Two-sided bounds on the π ionization energies of phthalonitrile

Phthalonitrile, C₈H₄N₂, has the SMILES N#Cc1ccccc1C#N, whose order numbers its heavy atoms. It is held planar, with these (y, z) in Å and their images under y → −y: N1 (2.07, 2.89), C2 (1.45, 1.91), C3 (0.71, 0.68), C4 (1.40, −0.54), C5 (0.70, −1.74). Hydrogens lie on the outer bisectors, with C–H = 1.09 Å. Ĥ is the Coulomb Hamiltonian of 8 of its 10 valence π electrons (58 electrons in all are frozen) in 8 orbitals: π₂² π₃² π₄² π₅² of Hartree–Fock (RHF) in 6-31G, and the lowest 4 of the 5 virtual π combinations closest to the STO-3G space. Its rounded integrals define a finite-basis problem, not the continuum one. Energies are in eV, with totals counted from E(RHF) = −413.990 Eh. The Fock levels are π₂ −13.99 (23% each on C2 and C9), π₃ −13.47 (16% each on C5 and C6), π₄ −10.44 (30% each on C4 and C7), π₅ −10.20 (20% each on C3 and C8), π₆ 3.00 (21% each on C3 and C8), π₇ 4.41 (31% each on C4 and C7), π₈ 8.47 (22% each on C5 and C6) and π₉ 8.97 (24% each on C2 and C9). Percentages are uncertified weights of orbitals on atoms and, below, of vectors in excitations i → a of the RHF determinant (only the largest are listed).

ψ is the lowest of 900 ¹A₁ states (in C₂v). Bound the vertical ionization energies I₁ ≤ I₂ ≤ …, counted within each symmetry, to ²B₁ and ²A₂ states of C₈H₄N₂⁺ in the same orbitals, with trial spaces of up to n + 1 holes and n particles (1h, 2h1p, …) and sharp floors under higher levels. Bounds are rounded outwards. Widths are taken from the printed bounds; other table entries, intermediate steps and diagnostics use unrounded values.

As exceptions, the intervals for I + ε and comparisons between bounds come from the printed numbers. In the tables, the Ritz value θ₁ is an upper bound, and so is rounded up.

A converged Temple bound fixes ψ's energy at −2.1742. Counted from there, Ritz values θ_j are upper bounds on I_j. Let W be the Gram matrix of their residuals, with W₁₁ = σ₁². Let β_m be level m + 1, rounded down after an untimed diagonalization and proved by a Cholesky factorization, so that I_(m+1) ≥ β_m. If θ_m < β_m, the eigenvalues of the m×m matrix θ_j δ_jk − W_jk/√((β_m − θ_j)(β_m − θ_k)) are lower bounds on I₁ to I_m (Lehmann; Temple for m = 1).

²B₁ has 1176 states, beginning with 89% π₅ hole, 80% π₃ hole, 44% π₄ π₅ → π₆ and 34% π₄ π₅ → π₆, and β₁ = 12.97, β₂ = 16.55 and β₃ = 18.01. The bare π₅ hole has θ = 10.199 + 2.174, and 17% of its variance is from 2h1p terms; its largest part is 8.8% π₄² π₅ → π₇². At 3h2p, θ₁ = 10.420, θ₂ = 13.186, W₁₁ = 4.527, W₂₂ = 6.663 and |W₁₂| = 0.1192. Temple gives I₁ ≥ 10.420 − 4.527/(12.97 − 10.420) ≈ 8.64. For m = 2 the diagonal is 10.420 − 4.527/6.130 = 9.68 and 13.186 − 6.663/3.364 = 11.21, and the coupling 0.1192/√(6.130×3.364) = 0.0262, so I₁ ≥ 9.68 and I₂ ≥ 11.20.
space | size | ms | θ₁ | σ₁ | I₁ ≥ (m = 1) | I₁ ≥ (m = 2) | I₁ ≥ (m = 3) | I₂ without β₁
1h | 2 | 3 | 12.38 | 6.54 | −59.26 | −33.46 | – | [2.14, 15.65]
2h1p | 34 | 3 | 11.82 | 5.86 | −17.82 | −2.39 | – | [4.57, 14.56]
3h2p | 206 | 5 | 10.42 | 2.13 | 8.64 | 9.68 | −49.60 | [11.20, 13.19]
4h3p | 588 | 25 | 10.36 | 1.59 | 9.38 | 9.94 | 10.02 | [12.50, 13.05]
5h4p | 970 | 92 | 10.302 | 0.330 | 10.260 | 10.284 | 10.287 | [12.942, 12.983]
6h5p | 1142 | 150 | 10.3007 | 0.201 | 10.2854 | 10.2941 | 10.2953 | [12.9698, 12.9793]
At 4h3p, m = 3 is 2.9 times as tight as Temple. At 3h2p, m = 3 is 34 times looser than Temple.

²A₂ has 1176 states, beginning with 89% π₄ hole, 81% π₂ hole, 55% π₅² → π₆ and 36% π₄² → π₆, and β₁ = 13.75, β₂ = 16.22 and β₃ = 17.80. The bare π₄ hole has θ = 10.442 + 2.174, and 18% of its variance is from 2h1p terms; its largest part is 7.8% π₂ π₃ π₄ → π₈ π₉. At 3h2p, Temple gives I₁ ≥ 10.594 − 2.167²/(13.75 − 10.594) ≈ 9.10.
space | size | ms | θ₁ | σ₁ | I₁ ≥ (m = 1) | I₁ ≥ (m = 2) | I₁ ≥ (m = 3) | I₂ without β₁
1h | 2 | 2 | 12.62 | 6.61 | −26.00 | −766 | – | [0.47, 16.17]
2h1p | 34 | 2 | 12.02 | 5.89 | −7.96 | −20.17 | – | [3.77, 15.31]
3h2p | 206 | 4 | 10.60 | 2.17 | 9.10 | 9.75 | −27.21 | [11.21, 13.97]
4h3p | 588 | 24 | 10.54 | 1.64 | 9.69 | 10.05 | 10.16 | [13.14, 13.82]
5h4p | 970 | 89 | 10.473 | 0.332 | 10.438 | 10.453 | 10.457 | [13.695, 13.757]
6h5p | 1142 | 140 | 10.4714 | 0.211 | 10.4577 | 10.4636 | 10.4652 | [13.741, 13.753]
At 4h3p, m = 3 is 2.2 times as tight as Temple. At 3h2p, m = 3 is 25 times looser than Temple.

The best bounds, including those from β, compare with Koopmans' theorem (ε is the Fock level, as rounded) as follows, for the distinct tabulated levels enclosed to within 2 eV:
state | largest part | I | width/I | Koopmans' −ε | I + ε
1 ²B₁ | 89% π₅ hole | [10.2953, 10.3007] | 0.052% | 10.20 | [0.0953, 0.1007]
1 ²A₂ | 89% π₄ hole | [10.4652, 10.4714] | 0.059% | 10.44 | [0.0252, 0.0314]
2 ²B₁ | 80% π₃ hole | [12.97, 12.9793] | 0.072% | 13.47 | [−0.5000, −0.4907]
2 ²A₂ | 81% π₂ hole | [13.75, 13.753] | 0.022% | 13.99 | [−0.240, −0.237]